Weighted clusters for a compass–Heisenberg-type model on a four-coordinated tetragonal net, K = (−1, −1), J = −0.3

Spins 1/2 with Pauli matrices σ = (X, Y, Z) sit on an infinite four-coordinated tetragonal net. Its 3D cell has eight sites (A1 to A8), and A4(1,1,1) is A4 shifted by (1,1,1) cells. Each cell's 16 bonds form two symmetry classes:
class 1, K₁ = −1: x-bonds A1–A4(1,1,1), A2–A7, A3–A8(−2,0,−1), A5–A6; y-bonds A1–A6(0,0,−1), A2–A3, A4–A5, A7–A8(−1,1,1) (making chains)
class 2, K₂ = −1: z-bonds A1–A2, A1–A2(0,−1,0), A3–A4, A3–A4(−1,0,0), A5–A8, A5–A8(0,−1,0), A6–A7(0,−2,0), A6–A7(1,−2,0) (making chains)
H = Σ K σᵞᵢσᵞⱼ + J Σ σᵢ·σⱼ counts each bond once, with J = −0.3. Here γ is the bond's own axis. Bound the ground-state energy per site, e.

Bounds are rounded outwards (lower ones down, upper ones up), and a tiny safety margin can shift even round values. Gaps and percentages come from the printed numbers.

Let k₁, k₂ be the means of ⟨σᵞσᵞ⟩ over each class and c₁, c₂ those of ⟨σ·σ⟩ over each class. Then e = −k₁ − k₂ − 0.3 c₁ − 0.3 c₂. A symmetry that permutes the bonds' axes permutes X, Y and Z with them, by a rotation that includes time reversal if the permutation is odd. One bond is diagonal in Bell states, with levels 1.9, 0.7, −1.3, −1.3. Term by term, e ≥ −2 × 1.3 = −2.6000.

Any state bounds e from above. These repeat a unit along the given cell vectors, perhaps with commuting or disjoint gates on top, so that interval arithmetic can evaluate them on the infinite lattice.
optimized unit | repeated by | e ≤
eight unentangled spins | (1,0,0) (0,1,0) (0,0,1) | −1.6 + 10⁻⁶
eight spins with 16 commuting gates exp(−iθSᶻSᶻ), one a bond, in local axes | (1,0,0) (0,1,0) (0,0,1) | −1.6848
one 8-site cluster | (1,0,0) (0,1,0) (0,0,1) | −1.6433
one 8-site cluster joined by two 4-site gates | (1,0,0) (0,1,0) (0,0,1) | −1.6645

For Anderson's cluster bound, spread one cell's total couplings, −8 for k₁, −8 for k₂, −2.4 for c₁ and −2.4 for c₂, over the matching terms in a cluster, to make an operator W. Averaged over its symmetry copies, ⟨W⟩ = 8e in the ground state, so e ≥ λ/8 for its lowest eigenvalue λ. The weights can be tuned, and other terms added with weights that cancel over equivalent places, since neither changes that average. These are five of 36 clusters tried with tuned weights, each the best trade-off of bound and simplicity in its size range, except III, picked as a weaker contrast:
I, a class-2 bond with four of its six neighbours: A1, A2, A3, A4(1,1,1), A7, A6(0,0,−1)
II, a class-2 bond with its six neighbours: A1, A2, A3, A4(1,1,1), A1(0,1,0), A2(0,−1,0), A7, A6(0,0,−1)
III, an octagon: A1, A2, A3, A4(−1,0,0), A5(−1,0,0), A8(−1,−1,0), A7(0,−2,−1), A6(0,0,−1)
IV, A1 with its four neighbours and six further sites: A1, A2, A2(0,−1,0), A6(0,0,−1), A4(1,1,1), A3, A7(0,−1,0), A1(0,1,0), A1(0,−1,0), A7, A3(0,−1,0)
V, a class-2 bond with its six neighbours and four further sites: A1, A2, A3, A4(1,1,1), A1(0,1,0), A2(0,−1,0), A7, A6(0,0,−1), A7(0,−1,0), A6(0,1,−1), A6(0,2,0), A7(0,−2,−1)

The table has certified lower bounds on e, with the number of free weights in brackets. The gap is from a row's best bound to the best trial state's energy, relative to that energy's magnitude, 1.6848.
cluster | sites | bonds by class | equal weights | tuned weights | added pair terms | added four-site terms | gap | seconds
I | 6 | 4+1 | −1.7229 | −1.7229 (2) | −1.7229 (5) | none free | 2.3% | 0.1
II | 8 | 4+3 | −1.7379 | −1.7137 (4) | −1.7006 (16) | not run | 0.94% | 0.3
III | 8 | 4+4 | −1.8581 | none free | −1.8331 (1) | none free | 8.8% | 0.2
IV | 11 | 6+4 | −1.7241 | −1.6990 (6) | −1.6956 (44) | not run | 0.64% | 18
V | 12 | 6+5 | −1.8093 | −1.7069 (8) | −1.6940 (42) | not run | 0.55% | 26
On V, tuned weights close 82% of the gap from −1.8093 and added pair terms 10%. The 6 sites of I beat the 8 of III by 0.1102.

Number the sites of IV from 1 to 11. Each row's terms share its weight evenly.
for | terms | equal weight | mean in a ground state of that W | tuned weight
k₁ | 1–4, 1–5 | −8/3 | 0.256 | −4.04
k₁ | 2–6, 3–7 | −8/3 | 0.248 | −1.98
k₁ | 2–10, 3–11 | −8/3 | 0.248 | −1.98
k₂ | 1–2, 1–3 | −4 | 0.875 | −8.18
k₂ | 2–8, 3–9 | −4 | 0.932 | 0.18
c₁ | 1–4, 1–5 | −0.8 | 0.960 | −1.2
c₁ | 2–6, 3–7 | −0.8 | 0.964 | −0.6
c₁ | 2–10, 3–11 | −0.8 | 0.964 | −0.6
c₂ | 1–2, 1–3 | −1.2 | 0.914 | −2.2
c₂ | 2–8, 3–9 | −1.2 | 0.960 | −0.2
Equal weights let k₂ be 0.875 on 1–2 but 0.932 on the equivalent 2–8. Tuning gives these two terms the weights −4.1 and 0.090, and both means become 0.914 in a mixture of the tuned W's lowest states. With these rounded weights, interval Cholesky factorization proves W ≥ −13.5921, so e ≥ −1.6991. The table's −1.6990 comes from a separate certificate, with the weights tuned to seven decimals.

The best lower bound is the table's entry for V with added pair terms, whose certificate isn't printed. So −1.6940 ≤ e ≤ −1.6848, which is 0.0848 to 0.0940 below the unentangled state's −1.6. Diagonalizing 16 sites with periods (1,1,0) (1,0,1) (0,1,1) gives an uncertified −1.6870.
uncertified mean | optimum of cluster V | best trial state | difference × coefficient in e
k₁ | 0.1973 | 0.1668 | 0.0305
k₂ | 0.9225 | 0.9435 | −0.0210
c₁ | 0.9676 | 0.9714 | −0.0011
c₂ | 0.9462 | 0.9435 | 0.0008
The last column adds up to 0.0092, which is cluster V's gap.

Retuning cluster IV, without added terms, at other values of J gives these bounds, beside its uncertified means:
J | e ≥ | k₁ | k₂ | c₁ | c₂
−0.9 | −2.8679 | 0.14 | 0.96 | 0.99 | 0.98
−0.7 | −2.4754 | 0.16 | 0.95 | 0.98 | 0.98
−0.5 | −2.0851 | 0.18 | 0.94 | 0.98 | 0.97
−0.1 | −1.3235 | 0.27 | 0.87 | 0.93 | 0.91
0.1 | −1.0956 | 0.26 | 0.88 | −0.41 | 0.84
0.5 | −1.0001 | 0.34 | 0.33 | −0.33 | −0.35
Used as a trial state at another J, the original ground state has energy e + (c₁ + c₂)(J + 0.3), which can't be below that row's bound. Since e ≤ −1.6848, J = −0.1 gives c₁ + c₂ ≥ (−1.3235 + 1.6848)/0.2 ≥ 1.806 and J = −0.9 gives c₁ + c₂ ≤ (−2.8679 + 1.6848)/(−0.6) ≤ 1.972.